Conditions for an energy difference from 2-RDM bounds: 10 electrons in 8 orbitals of thiirene with its C2–H5 bond stretched to 1.75 Å

Thiirene (C₂H₂S, SMILES C1=CS1, with its heavy atoms numbered from the left), with its C2–H5 bond stretched from 1.06 to 1.75 Å. Bond lengths in Å: C1–C2 1.28; C2–S 1.84. We keep 10 electrons in 8 localized RHF/cc-pVDZ orbitals, and freeze the other 20. Filled in the mean field: 1 = s(S), 2 = σ(C2–S), 3 = σ(C2–H5), 4 = π(C1–C2), 5 = p(S). Empty: 6 = σ*(C2–H5), 7 = π*(C1–C2), 8 = σ*(C2–S).

H = Σ h_pq E_pq + ½ Σ (pq|rs)(E_pq E_rs − δ_qr E_ps), where E_pq = a_p†a_q + b_p†b_q, and a and b annihilate up and down electrons. Our bounds are for this finite model, defined by these rounded integrals, with h_pq = h_qp, (pq|rs) = (qp|rs) = (rs|pq) and all others zero. Repulsion integrals under 15 were replaced by their mean field. All energies are in millihartree.
h11 = −3678, h22 = −3911, h33 = −3157, h44 = −3254, h55 = −3307, h66 = −2694, h77 = −2978, h88 = −3351, h12 = −178, h13 = 2, h18 = 219, h23 = −137, h26 = 120, h28 = −76, h36 = −511, h38 = −124, h45 = −91, h47 = 304, h68 = −45
(11|11) = 556, (11|22) = 366, (11|33) = 186, (11|44) = 233, (11|55) = 471, (11|66) = 185, (11|77) = 229, (11|88) = 370, (22|22) = 528, (22|33) = 331, (22|44) = 360, (22|55) = 369, (22|66) = 309, (22|77) = 369, (22|88) = 482, (33|33) = 532, (33|44) = 329, (33|55) = 199, (33|66) = 508, (33|77) = 362, (33|88) = 349, (44|44) = 476, (44|55) = 256, (44|66) = 306, (44|77) = 477, (44|88) = 371, (55|55) = 475, (55|66) = 193, (55|77) = 250, (55|88) = 358, (66|66) = 541, (66|77) = 335, (66|88) = 327, (77|77) = 507, (77|88) = 387, (88|88) = 491
(12|12) = 34, (15|15) = 98, (18|18) = 48, (23|23) = 22, (25|25) = 18, (26|26) = 19, (28|28) = 120, (34|34) = 17, (36|36) = 154, (37|37) = 31, (38|38) = 24, (47|47) = 138, (58|58) = 16, (67|67) = 18, (68|68) = 20, (78|78) = 15
(11|18) = 26, (11|26) = −36, (11|28) = −95, (11|36) = 29, (11|38) = 17, (11|68) = 23, (22|12) = 40, (22|18) = −56, (22|23) = 43, (22|26) = −23, (22|28) = 32, (22|36) = 80, (22|38) = 34, (22|47) = −62, (33|18) = −34, (33|26) = 34, (33|28) = 100, (33|36) = 47, (33|47) = −100, (33|68) = −20, (44|18) = −32, (44|28) = 75, (44|36) = 90, (44|68) = −25, (55|23) = 15, (55|26) = −32, (55|28) = −73, (55|36) = 32, (55|38) = 18, (55|68) = 17, (66|18) = −30, (66|26) = 40, (66|28) = 86, (66|47) = −88, (66|68) = −21, (77|18) = −34, (77|23) = 20, (77|28) = 90, (77|36) = 107, (77|68) = −24, (88|12) = 17, (88|18) = −38, (88|23) = 35, (88|26) = −22, (88|28) = 54, (88|36) = 103, (88|38) = 24, (88|47) = −75
(12|18) = −35, (23|28) = 15, (23|36) = 28, (23|38) = 19, (23|47) = −15, (25|58) = −15, (26|28) = 16, (26|36) = −20, (28|36) = 46, (28|47) = −52, (28|68) = −18, (34|37) = −21, (34|67) = −15, (36|47) = −44, (37|67) = 22, (38|68) = 17

Let Δ be the energy of the lowest triplet with 10 electrons less that of the lowest singlet with 10, which is a spin gap within these orbitals. The difference of two lower bounds only estimates Δ. A rigorous window takes each lower bound against the other state's upper bound, so its width is the sum of the two gaps. Which conditions narrow it? The variational 2-RDM (two-electron reduced density matrix) lower bound, or bootstrap, is a semidefinite program. Its unknowns are the one- and two-body moments (expectation values), and it minimizes ⟨H⟩ under conditions that the true state meets. The moments that it finds, the minimizer, need not be those of any state. They can be taken real, and averaged over spin rotations and the changes of orbitals' signs that leave H unchanged. For an open shell, averaging over rotations makes the program smaller but the bound weaker. We start with the sum rules ⟨N⟩ = 10, ⟨E_pq N⟩ = 10⟨E_pq⟩ and ⟨S²⟩ = 0 for the singlet, or ⟨N⟩ = 10, ⟨E_pq N⟩ = 10⟨E_pq⟩ and ⟨S²⟩ = 2 for the triplet, and with ⟨O†O⟩ ≥ 0 for every O that removes two electrons (the P condition), adds two (Q) or moves one (G). At each step we try further conditions, going on to larger ones, up to a limit, if none gains much. We shortlist them by their results, and from that list keep for both states the cheapest that narrows the window at least three quarters as much as the best. Where a cost differs between the states we give the larger.

For orbital 1, say, n1 = E11, m1 = 2 − n1, q1 = n1 − 1, S1 is its spin, and z1, s1 and d1 project on zero, single and double occupation. Numbers are computed in floating point unless they are called proved. Proved bounds are rounded outwards. Unproved energies and gains can be off by 1 in their last digit, as we round them so that they add up. Working uses the printed numbers, an expectation value given without working uses the unrounded moments, and a 0 may be a small number rounded.

The upper bounds come from trial states. Their main configurations are given as the number of electrons in each orbital, with their weights rounded down.
With 10 electrons, the lowest singlet eigenvector is at −20112.073, with 22222000 90.8%, 22022200 3.2%, 22202020 3.1%, 20222002 0.89%, 21212011 0.34%, 22112110 0.32%.
With 10 electrons, the lowest triplet eigenvector is at −19979.862, with 22221100 39.8%, 22212100 21.3%, 22221001 19.9%, 22212001 5.1%, 21221101 2.1%, 22211110 1.3%.
They put Δ at 132.211.

Step 1. P, Q and G leave gaps of 6.727 and 56.696. So the difference of the two lower bounds has an error of −49.969, and the window on Δ has width 63.423.

We look at the singlet. We show a few of the moments, rounded, in units of 10⁻⁴. We mostly pick ones that differ a lot from the trial state's, or that a test below depends on.
moment | meaning | trial state | minimizer
m3m4 | holes in σ(C2–H5) times holes in π(C1–C2) | 101 | 588
m3n6 | holes in σ(C2–H5) times electrons in σ*(C2–H5) | 1485 | 1734
m3n7 | holes in σ(C2–H5) times electrons in π*(C1–C2) | 116 | 618
m4n8 | holes in π(C1–C2) times electrons in σ*(C2–S) | 67 | 396
n7n8 | electrons in π*(C1–C2) times electrons in σ*(C2–S) | 67 | 459
E73² | a pair from σ(C2–H5) to π*(C1–C2) | −344 | −1181
E74² | a pair from π(C1–C2) to π*(C1–C2) | −3588 | −3728
Against the trial state, the minimizer changes the terms of H that move no electrons by +10.54. Among the others, it saves most on moving a pair from σ(C2–H5) to π*(C1–C2) (−2.60), then a pair from π(C1–C2) to π*(C1–C2) (−1.94), then a pair from σ(C2–H5) to σ*(C2–H5) (−1.90).
With K = n6 + n7 + n8 electrons excited, ⟨K(K − 1)⟩/⟨K⟩ would be 1 for double excitations alone. It is 1.13 in the trial state and 1.93 in the minimizer, whose excitations come in larger bunches.

To find the numbered tests, we scan thousands of simple inequalities at the minimizer, and pick a few that it breaks, favouring short ones with a large estimated gain.

(1) An odd number of electrons in σ(C2–H5), π(C1–C2) and σ*(C2–H5) leaves a net spin. With Y = m3 − m4 − n6 + 1 and T = S3 + S4 + S6, Y + 2Tz is odd, so its square is at least 1, and averaging over rotations gives 3Y² + 4T² ≥ 3.
⟨Y²⟩ = ⟨1 + 3 m3 − m4 − n6 + 2 z3 + 2 z4 + 2 d6 − 2 m3m4 − 2 m3n6 + 2 m4n6⟩ = 10000 + 3(885) − 863 − 932 + 2(424) + 2(393) + 2(430) − 2(588) − 2(1734) + 2(427) = 9564
⟨T²⟩ = ⟨¾ s3 + ¾ s4 + ¾ s6 + 2 S3·S4 + 2 S3·S6 + 2 S4·S6⟩ = ¾(38) + ¾(77) + ¾(71) + 2(−8) + 2(−22) + 2(0) = 79.5
⟨3Y² + 4T² − 3⟩ = 3(9564) + 4(79.5) − 30000 = −990, which is impossible. The trial state gives 155.

We look at the triplet. The unit is now 10⁻³.
moment | meaning | trial state | minimizer
q6 | excess electrons in σ*(C2–H5) | −226 | −599
s5 | p(S) singly occupied | 695 | 298
s6 | σ*(C2–H5) singly occupied | 681 | 278
S3·S7 | spin correlation of σ(C2–H5) and π*(C1–C2) | 1 | 48
E63² | a pair from σ(C2–H5) to σ*(C2–H5) | −89 | −371
Against the trial state, the minimizer changes the terms of H that move no electrons by −114.87. Among the others, it saves most on moving a pair from σ(C2–H5) to σ*(C2–H5) (−43.40), then a pair from π(C1–C2) to π*(C1–C2) (−24.72), then a pair from σ(C2–S) to σ*(C2–S) (−20.74).

(2) The spin of π*(C1–C2) can couple to σ(C2–H5) only while that holds one electron, and S3·S7 is −¾ in a singlet and ¼ in a triplet. So S3·S7 ≤ ¼ s3.
⟨¼ s3 − S3·S7⟩ = ¼(101) − 48 = −22.75, which is impossible. The trial state gives 9.4.

(3) X = m3 − q6, or 3 less the electrons in σ(C2–H5) and σ*(C2–H5), takes integer values, so X² ≥ X.
⟨X⟩ = ⟨m3 − q6⟩ = 215 − (−599) = 814
⟨X²⟩ = ⟨1 + m3 + 2 z3 − s6 − 2 m3q6⟩ = 1000 + 215 + 2(57) − 278 − 2(155) = 741
⟨½X(X − 1)⟩ = ½(741) − ½(814) = −36.5, which is impossible. The trial state gives 12.7. Mixing in 36.5/49.2 ≈ 74% of the trial state would repair it, so alone it can close at most that much of the gap.

Erdahl's T1 condition is ⟨O†O + OO†⟩ ≥ 0 for any sum O of products of three annihilators. The three-body terms cancel. T2 is like T1, but for products of a creator followed by two annihilators. Braces limit O to some orbitals. Three sets in braces give the orbitals for each of O's three factors. Doublet or quartet limits O to that spin. We can ask that a few orbitals have a positive reduced density matrix, with only the electron numbers and spins that the other orbitals can complete. Its higher moments are new unknowns, shared with any other condition on those orbitals.
A condition's cost is its number of Lagrange multipliers: one for an equation or inequality, and r(r + 1)/2 for each spin block with r rows, which makes 6304 for P, Q and G. Its gain is the rise in the bound when we add it and solve again.
To search for good orbitals for a type of condition, we estimate the gains of many choices for one state, solve with up to three of the most promising, and list the best for that state. Other candidates may just take the orbitals of a numbered test. In all we solve with 14 conditions, and list 10.
condition | cost | singlet's gain | triplet's gain | error | width
(1) alone | 1 | 0.235 | 0.000 | −50.204 | 63.188
(3) alone | 1 | 0.000 | 1.975 | −47.994 | 61.448
density matrix of {3,7} | 15 | 0.000 | 1.702 | −48.267 | 61.721
(3) for every choice of orbitals | 28 | 0.000 | 1.975 | −47.994 | 61.448
density matrix of {3,4,6} | 105 | 1.282 | 3.404 | −47.847 | 58.737
density matrix of {3,6,7} | 105 | 1.582 | 6.679 | −44.872 | 55.162
quartet T1 on {1,2,3,6,7,8} | 210 | 0.569 | 0.000 | −50.538 | 62.854
doublet T1 on {2,6}{3,6,8}{4,5,7} | 561 | 1.595 | 8.651 | −42.913 | 53.177
quartet T1 on {1,2,3,4,5,6,7} | 630 | 0.561 | 0.000 | −50.530 | 62.862
T2 on {2,4,5}†{3,6}{2,4,6} | 681 | 0.502 | 5.110 | −45.361 | 57.811
We keep the density matrix of {3,6,7}, and the gaps become 5.145 and 50.017.

Step 2. The triplet has the larger gap.
moment | meaning | trial state | minimizer
q5 | excess electrons in p(S) | 304 | 745
q6 | excess electrons in σ*(C2–H5) | −226 | −632
s5 | p(S) singly occupied | 695 | 254
m4n7 | holes in π(C1–C2) times electrons in π*(C1–C2) | 119 | 283
E63² | a pair from σ(C2–H5) to σ*(C2–H5) | −89 | −305

The negative eigenvalues of the whole T1 matrix, over spin orbitals, add up to −652 in those units, with most weight on products of the orbitals 457 (6%), 467 (6%), 368 (6%) and 478 (5%). Those of T2 add up to −1671, led by 4†46 (3%), 4†36 (2%), 6†47 (2%) and 8†68 (2%).

(4) This tests the amplitude for moving an electron from π(C1–C2) to p(S) with the T2 operators u = E46a3, v = E53a6 and w = E56a3, writing (u,v) for ⟨u†v + vu†⟩.
(u,u) = ⟨½ m3 + ½ m4 − ½ m3m4 − ½ m3q6 + ½ m4q6 − 2 S4·S6⟩ = ½(261) + ½(232) − ½(174) − ½(82) + ½(−29) − 2(50) = 4
(v,v) = ⟨½ − ½ q5 + ½ q6 + ½ m3q5 − ½ m3q6 − ½ q5q6 − 2 S3·S5⟩ = 500 − ½(745) + ½(−632) + ½(99) − ½(82) − ½(−577) − 2(39) = 30.5
(w,w) = ⟨½ − ½ q5 + ½ q6 + ½ m3q5 − ½ m3q6 − ½ q5q6 − 2 S5·S6⟩ = 500 − ½(745) + ½(−632) + ½(99) − ½(82) − ½(−577) − 2(47) = 14.5
(u,v) = ⟨−½ E53E34 − ½ E64E56⟩ = −½(98) − ½(0) = −49
(u,w) = ⟨½ E54m3 + E64E56⟩ = ½(93) + 0 = 46.5
(v,w) = ⟨−¼ + ¼ q5 − ¼ q6 − ¼ m3q5 + ¼ m3q6 + ¼ q5q6 + S3·S5 − S3·S6 + S5·S6⟩ = −250 + ¼(745) − ¼(−632) − ¼(99) + ¼(82) + ¼(−577) + 39 − 36 + 47 = −4.25
For O = 2u + v − w, (O,O) = 4(4) + 30.5 + 14.5 + 4(−49) − 4(46.5) − 2(−4.25) = −312.5, which is impossible. The trial state gives 544. So alone it can close at most 312.5/856.5 ≈ 36% of the gap.

(5) X = q5 + n7 − m4, the electrons in π(C1–C2), p(S) and π*(C1–C2) less 3, takes integer values, so X² ≥ X.
⟨X⟩ = ⟨q5 + n7 − m4⟩ = 745 + 256 − 232 = 769
⟨X²⟩ = ⟨1 + m4 + n7 + 2 z4 − s5 + 2 d7 − 2 m4q5 − 2 m4n7 + 2 q5n7⟩ = 1000 + 232 + 256 + 2(45) − 254 + 2(42) − 2(182) − 2(283) + 2(106) = 690
⟨½X(X − 1)⟩ = ½(690) − ½(769) = −39.5, which is impossible. The trial state gives 4.8.

T2′ extends T2 by letting each of its two squares add its own single annihilators, on any of the same orbitals, to O.
We solve with 18 conditions, and list 10. From a long list like this one we also drop some at random, but never the best of all for that state.
condition | cost | singlet's gain | triplet's gain | error | width
(4) alone | 1 | 0.000 | 1.721 | −43.151 | 53.441
(5) alone | 1 | 0.000 | 1.503 | −43.369 | 53.659
(4) with any coefficients | 6 | 0.000 | 1.725 | −43.147 | 53.437
(5) for every choice of orbitals | 56 | 0.000 | 1.503 | −43.369 | 53.659
quartet T1 on {1,2,3,4,5,6} | 210 | 0.034 | 0.000 | −44.906 | 55.128
doublet T1 on {2,3}{6,8}{3,6,7} | 210 | 0.303 | 6.583 | −38.592 | 48.276
T1 on {4,5}{5,7}{4,6,8} | 218 | 0.010 | 5.322 | −39.560 | 49.830
T1 on {2,3,6,7,8} | 875 | 1.057 | 8.855 | −37.074 | 45.250
T1 on {2,6,7}{2,6,8}{2,3,4,5} | 1609 | 1.062 | 10.561 | −35.373 | 43.539
T2′ on {3,4,5,6}†{3,7}{4,6,7} | 1695 | 0.655 | 3.798 | −41.729 | 50.709
We keep T1 on {2,3,6,7,8}, and the gaps become 4.088 and 41.162.

Step 3. The triplet has the larger gap.
moment | meaning | trial state | minimizer
m4 | holes in π(C1–C2) | 372 | 225
q5 | excess electrons in p(S) | 304 | 749
s5 | p(S) singly occupied | 695 | 248
S5·S7 | spin correlation of p(S) and π*(C1–C2) | 5 | 39
E63² | a pair from σ(C2–H5) to σ*(C2–H5) | −89 | −298

(6) This tests the amplitude for moving an electron from π(C1–C2) to p(S) with the T2′ operators u = E57a4 and v = a5E57.
(u,u) = ⟨½ m4 + ½ n7 + ½ m4q5 − ½ m4n7 − ½ q5n7 − 2 S5·S7⟩ = ½(225) + ½(262) + ½(128) − ½(293) − ½(96) − 2(39) = 35
(v,v) = ⟨½ − ½ q5 + ½ s5 − 2 S5·S7⟩ = 500 − ½(749) + ½(248) − 2(39) = 171.5
(u,v) = ⟨−½ E54 − ½ E54n5 + ½ E54n7⟩ = −½(142) − ½(143) + ½(70) = −107.5
For O = 3u + 2v, (O,O) = 9(35) + 4(171.5) + 12(−107.5) = −289, which is impossible. The trial state gives 383.

(7) The spin of σ*(C2–H5) can couple to π(C1–C2) only while that holds one electron. So S4·S6 ≤ ¼ s4.
⟨¼ s4 − S4·S6⟩ = ¼(122) − 50 = −19.5, which is impossible. The trial state gives 24.3.

We solve with 22 conditions, and list 10.
condition | cost | singlet's gain | triplet's gain | error | width
density matrix of {4,6} | 15 | 0.000 | 1.321 | −35.753 | 43.929
(7) for every choice of orbitals | 56 | 0.000 | 1.425 | −35.649 | 43.825
T2 on {3,4,5,7}†{3,4}{3,6} | 484 | 0.241 | 2.151 | −35.164 | 42.858
T2′ on {4,5,7} | 606 | 0.012 | 2.250 | −34.836 | 42.988
density matrices of {3,4,5,6} and {4,5,6,8} | 1804 | 0.061 | 6.459 | −30.676 | 38.730
T1 on {4,5,6,7}{4,5,7,8}{2,3,5,6,7,8} | 4206 | 1.399 | 9.972 | −28.501 | 33.879
doublet T1 on {4,5,7}{5,6,7,8}{1,2,3,4,6,7,8} | 4851 | 1.289 | 9.857 | −28.506 | 34.104
T1 on {2,3,4,5,6,7,8} | 6958 | 1.882 | 11.035 | −27.921 | 32.333
doublet T2 on {3,4,5,6,7}†{3,4,5,7}{3,6,7,8} | 9870 | 1.018 | 6.932 | −31.160 | 37.300
T2′ on {3,4,5,6,7}†{3,4,5}{4,5,6,7,8} | 11983 | 0.980 | 7.323 | −30.731 | 36.947
We keep T1 on {4,5,6,7}{4,5,7,8}{2,3,5,6,7,8}, and the gaps become 2.689 and 31.190.

In one more step we find no promising test that differs much from the earlier ones. We solve with 6 conditions, but the one that we would keep narrows the window by only 9%. We stop without it.

For comparison, P, Q and G would leave 2.008 and 29.377 with all of T1 at a cost of 15792, or 0.293 and 30.858 with all of T2′ at a cost of 164856.

For the member of the multiplet with Sz = S, which S₊ annihilates, instead of the average over rotations, P, Q and G alone would cost 18200 and leave an energy gap of 10.119 for the triplet.

For the conditions that we kept, the Lagrange multipliers write H as a constant plus terms with nonnegative expectation values (a sum-of-squares certificate, too long to print). Rounding them and the trial states, checking in exact arithmetic and rounding the result outwards proves −20114.763 ≤ E(singlet) ≤ −20112.073 and −20011.052 ≤ E(triplet) ≤ −19979.861.
So 101.021 ≤ Δ ≤ 134.902.